Handy–Bessis bounds for the potential 0.5/r − 3r inside a hard wall at r = 4 (three dimensions, ℓ = 0)

A particle in three dimensions has H = p² + V(r) inside a hard wall at r = 4, with V = 0.5/r − 3r and ħ = 2m = 1. Its angular momentum is ℓ = 0. Bound the lowest level of this sector, E₀.

Bounds, including derived ones, are rounded outwards (lower ones down, upper ones up). Widths and widening factors come from the printed numbers.

The reduced radial function u obeys −u″ + Uu = Eu, with U = V, and vanishes at the origin like r. The lowest state has no node, so μₜ = ∫rᵗ Gu dr, with G = r, are the moments of a positive measure. For a test function Gh, (H − E)Gh = GR with
  R = −h″ − 2r⁻¹h′ + (−3r + 0.5r⁻¹ − E)h.
At E = E₀, ∫GRu dr = −σh(4), where σ = r |u′| at r = 4. Taking h = rᵗ gives
  −3μₜ₊₁ − Eμₜ + 0.5μₜ₋₁ − t(t + 1)μₜ₋₂ + σ·4ᵗ = 0
With μ₀ = 1, in terms of E, μ₁ and μ₋₁,
  σ = E + 3μ₁ − 0.5μ₋₁
  μ₂ = (1 + 8E + 24μ₁ − 2Eμ₁ − 8μ₋₁)/6
  μ₃ = (−36 + 95E − 8E² + 291μ₁ − 24Eμ₁ + 2E²μ₁ − 48μ₋₁ + 8Eμ₋₁)/18
  μ₄ = (3 + 2400E − 190E² + 16E³ + 6552μ₁ − 588Eμ₁ + 48E²μ₁ − 4E³μ₁ − 1176μ₋₁ + 96Eμ₋₁ − 16E²μ₋₁)/108

Their Hankel matrix must be positive, also when weighted by 4r⁻¹ − 1. For instance,
  μ₂ − μ₁² = (1 + 8E + 24μ₁ − 2Eμ₁ − 8μ₋₁ − 6μ₁²)/6 ≥ 0
  μ₁μ₃ − μ₂² = (−1 − 16E − 64E² − 120μ₁ − 190Eμ₁ + 16E²μ₁ + 16μ₋₁ + 128Eμ₋₁ + 6μ₁² + 48Eμ₁² + 288μ₁μ₋₁ − 16Eμ₁μ₋₁ − 64μ₋₁²)/36 ≥ 0
Where that fails, some h has R > 0 and is not negative at a wall, which the integral above forbids at E₀. At E = −7.7,
  h = −r³ + 6r² − 10r + 8.1
  h′ = −3r² + 12r − 10
  h″ = −6r + 12
  R = 3r⁴ − 25.7r³ + 75.7r² − 86.3r + 21.37 + 24.05r⁻¹
R is positive for 0 < r < 4, with minimum 0.33 at r ≈ 3.22. As h > 0 too, the local energy E + R/h exceeds E, and E₀ > −7.7 (Barta).
At E = −7.03,
  h = −r⁷ + 30r⁶ − 270r⁵ + 1077r⁴ − 2215r³ + 2600r² − 1510r + 472.4
  h′ = −7r⁶ + 180r⁵ − 1350r⁴ + 4308r³ − 6645r² + 5200r − 1510
  h″ = −42r⁵ + 900r⁴ − 5400r³ + 12924r² − 13290r + 5200
  R = 3r⁸ − 97.03r⁷ + 1020.4r⁶ − 5058.1r⁵ + 12821.31r⁴ − 14732.95r³ + 160.5r² + 15847.5r − 13034.028 + 3256.2r⁻¹
R is positive for 0 < r < 4, with minimum 0.89 at r ≈ 3.12. Also h > 0, so E₀ > −7.03.
At E = −6.8,
  h = −r⁵ + 13r⁴ − 63.7r³ + 151r² − 183.9r + 92.43
  h′ = −5r⁴ + 52r³ − 191.1r² + 302r − 183.9
  h″ = −20r³ + 156r² − 382.2r + 302
  R = 3r⁶ − 45.8r⁵ + 279r⁴ − 849.66r³ + 1286.65r² − 687.91r − 369.426 + 414.015r⁻¹
R is positive for 0 < r < 4, with minimum 0.041 at r ≈ 2.68. Here h(4) = 0.03, and h changes sign at r ≈ 1.46 and just inside the wall. Kept only where h < 0, so that hR < 0, the test function is a trial state of energy below E, so E₀ < −6.8.
At E = −6.9,
  h = −r⁷ − 100r⁶ + 1100r⁵ − 3540r⁴ + 2400r³ + 6640r² − 15670r + 8670
  h′ = −7r⁶ − 600r⁵ + 5500r⁴ − 14160r³ + 7200r² + 13280r − 15670
  h″ = −42r⁵ − 3000r⁴ + 22000r³ − 42480r² + 14400r + 13280
  R = 3r⁸ + 293.1r⁷ − 3990.5r⁶ + 18216r⁵ − 26876r⁴ − 38130r³ + 164826r² − 159613r + 12148 + 35675r⁻¹
R is positive for 0 < r < 4, with minimum 6.4 at r ≈ 3.56. Here h(4) = 6, and h changes sign at r ≈ 0.894 and just inside the wall, so E₀ < −6.9.
The table has the best bounds found as more moments are used, each with an exactly checked h. Diagonalization guides the search for E. The interval's width is relative to the first excitation energy in this sector, E₁ − E₀ ≈ 3.76.

moments up to | matrix size | E₀ | width | seconds
r² | 2 | ≥ −9.3 | — | 0.03
r⁴ | 3 | [−7.46, −3.6] | 1.0 | 0.04
r⁶ | 4 | [−7.18, −6.83] | 0.093 | 0.05
r⁸ | 5 | [−7.006, −6.914] | 0.024 | 0.06
r¹⁰ | 6 | [−6.9608, −6.9576] | 8.5×10⁻⁴ | 0.07
r¹² | 7 | [−6.95996, −6.95927] | 1.8×10⁻⁴ | 0.08
r¹⁴ | 8 | [−6.959621, −6.959570] | 1.4×10⁻⁵ | 0.09
r¹⁶ | 9 | [−6.95959418, −6.95959348] | 1.9×10⁻⁷ | 0.1

With moments up to r⁶: leaving out the matrix weighted by 4r⁻¹ − 1 widens the interval to [−7.7, −6.1], by a factor of 4.6.

E₀ is concave in the coefficient of r⁻¹ in V, with slope ⟨r⁻¹⟩. The same method gives E₀ ≥ −7.0302264 at 0.3 and E₀ ≥ −6.8890798 at 0.7. The chords to E₀ ≤ −6.95959348 at 0.5 put ⟨r⁻¹⟩ in [0.35256, 0.35317], and diagonalization gives 0.35286.

Let E* be the lowest level for ℓ = 1. With test functions r² h, and now μₜ = ∫rᵗ r² u dr and σ = r² |u′| at r = 4,
  R = −h″ − 4r⁻¹h′ + (−3r + 0.5r⁻¹ − E)h
  −3μₜ₊₁ − Eμₜ + 0.5μₜ₋₁ − t(t + 3)μₜ₋₂ + σ·4ᵗ = 0
  σ = E + 3μ₁ − 0.5μ₋₁
  μ₂ = (1 + 8E + 24μ₁ − 2Eμ₁ − 12μ₋₁)/6
  μ₃ = (−60 + 95E − 8E² + 291μ₁ − 24Eμ₁ + 2E²μ₁ − 48μ₋₁ + 12Eμ₋₁)/18
At E = −6.83,
  h = r⁵ − 10r⁴ + 29r³ − 13r² − 43.3r + 61.25
  h′ = 5r⁴ − 40r³ + 87r² − 26r − 43.3
  h″ = 20r³ − 120r² + 174r − 26
  R = −3r⁶ + 36.83r⁵ − 154.8r⁴ + 192.07r³ + 335.61r² − 1007.989r + 526.6875 + 203.825r⁻¹
R is positive for 0 < r < 4, with minimum 0.13 at r ≈ 3.20. Also h > 0, so E* > −6.83.
At E = −6.63,
  h = −r⁵ + 11.5r⁴ − 47.6r³ + 92r² − 95.3r + 35.62
  h′ = −5r⁴ + 46r³ − 142.8r² + 184r − 95.3
  h″ = −20r³ + 138r² − 285.6r + 184
  R = 3r⁶ − 41.13r⁵ + 218.545r⁴ − 545.838r³ + 550.06r² + 164.101r − 731.4894 + 399.01r⁻¹
R is positive for 0 < r < 4, with minimum 0.047 at r ≈ 3.60. Here h(4) = 0.02, and h changes sign at r ≈ 0.712 and just inside the wall, so E* < −6.63.
Moments up to r¹⁶ put E* in [−6.70389189, −6.70389126], and E* − E₀ in [0.25570159, 0.25570292].